Weighted Anderson clusters for the spin-(½, 1, 5/2, 1) Heisenberg chain of corner-sharing pentagons

Each cell n ∈ ℤ has spins aₙ, bₙ, cₙ and dₙ of lengths ½, 1, 5/2 and 1 (ħ = 1), and

H = Σₙ [aₙ·bₙ + bₙ·dₙ + dₙ·aₙ₊₁ + 0.5 (aₙ·cₙ + cₙ·aₙ₊₁)].

Bound the ground-state energy per cell, e, by sharing each coupling among its copies in a finite cluster, equally and then optimally.

Gaps come from the printed, rounded bounds.

If the translates of K add up to H, then e is at least K's lowest level. All bounds are verified and rounded outwards. On the consecutive sites a₁, b₁, c₁, d₁, a₂, b₂ (written a₁…b₂), equal shares give

K = (1/2) (a₁·b₁ + a₂·b₂ + a₁·c₁ + c₁·a₂) + b₁·d₁ + d₁·a₂.

The lowest sectors of K begin at −3.731 for total spin ½ (12 multiplets), −3.956 for 3/2 (22), −4.182 for 5/2 (26) and −3.678 for 7/2 (22). So e ≥ −4.182.

The lowest multiplet has ⟨a₁·b₁⟩ = 0.03 and ⟨a₂·b₂⟩ = −0.61. To first order, moving part of a positive coupling to a copy with a higher mean raises the level. Optimizing and rounding gives

K = a₁·b₁ + b₁·d₁ + d₁·a₂ + 0.5 a₁·c₁ + 0.5 c₁·a₂.

The lowest sectors of K begin at −3.989 for total spin ½, −3.989 for 3/2, −3.989 for 5/2 and −3.863 for 7/2. So e ≥ −3.989. These shares leave b₂ out altogether.

Matrix-product states of bond dimension χ give e ≤ −3.331 (χ = 2), −3.562 (χ = 4), −3.714 (χ = 8) and −3.718 (χ = 16 to 48). For 8 of the 12 clusters tried, picked by their results, the table has the lower bound with equal shares, that level's total spin, and the bound with optimized shares. A gap is the distance to −3.718 as a fraction of |e| ≈ 3.718.

cluster | spins | states | equal shares | total spin | gap | optimized | gap | time
a₁…a₂ | 5 | 216 | −3.989 | 3/2 | 7.3% | −3.989 | 7.3% | 0.01 s
a₁…b₂ | 6 | 648 | −4.182 | 5/2 | 12% | −3.989 | 7.3% | 0.03 s
d₁…b₃ | 7 | 1944 | −4.298 | 7/2 | 16% | −3.989 | 7.3% | 0.05 s
a₁…c₂ | 7 | 3888 | −4.016 | 5 | 8.0% | −3.899 | 4.9% | 0.07 s
c₁…a₃ | 7 | 3888 | −4.016 | 5 | 8.0% | −3.899 | 4.9% | 0.08 s
b₁…d₂ | 7 | 5832 | −4.153 | 9/2 | 12% | −4.153 | 12% | 0.03 s
a₁…d₂ | 8 | 11664 | −3.941 | 4 | 6.0% | −3.879 | 4.3% | 0.3 s
a₁…a₃ | 9 | 23328 | −3.866 | 7/2 | 4.0% | −3.785 | 1.8% | 0.5 s

So −3.785 ≤ e ≤ −3.718. The lower bound comes from the row a₁…a₃, by a separate certificate that is not printed. The cluster b₁…d₂, which cuts a₁·b₁, a₁·c₁ on the left and d₂·a₃, c₂·a₃ on the right, leaves an optimized gap of 0.435, which is 2.4 times the 0.181 of a₁…c₂, which cuts d₀·a₁, c₀·a₁ on the left and b₂·d₂, c₂·a₃ on the right. On a₁…c₂ optimizing gains 0.117. With the rest kept equal, reweighting aₙ·bₙ alone recovers over 99.9% of the unrounded gain; aₙ·cₙ alone, 44% (separate gains need not add up).

On a₁…a₃, the rounded shares below, listed from left to right, prove e ≥ −3.788. This cluster's −3.785 in the table above uses the shares before rounding. At the optimum, some state of the lowest level gives all copies of a term one mean. The means are uncertified.

term | copies' means at equal shares | new shares | common mean at the optimum | trial state
aₙ·bₙ | −0.34, −0.24 | 0.38, 0.62 | −0.339 | −0.261
bₙ·dₙ | −1.87, −1.87 | 0.5, 0.5 | −1.809 | −1.887
dₙ·aₙ₊₁ | −0.24, −0.34 | 0.62, 0.38 | −0.339 | −0.261
aₙ·cₙ | −1.57, −1.26 | 0.12, 0.38 | −1.297 | −1.309
cₙ·aₙ₊₁ | −1.26, −1.57 | 0.38, 0.12 | −1.297 | −1.309

With coupling J on aₙ·cₙ and cₙ·aₙ₊₁, the cluster a₁…b₂ has these rounded best shares. The upper bounds use χ ≤ 16.

J | equal-share bound | shares of aₙ·bₙ | e ≥ | e ≤
0.25 | −3.451 | 0.75, 0.25 | −3.363 | −3.159
0.75 | −4.992 | 1, 0 | −4.808 | −4.400
1 | −5.829 | 1, 0 | −5.648 | −5.109
1.5 | −7.534 | 1, 0 | −7.357 | −6.561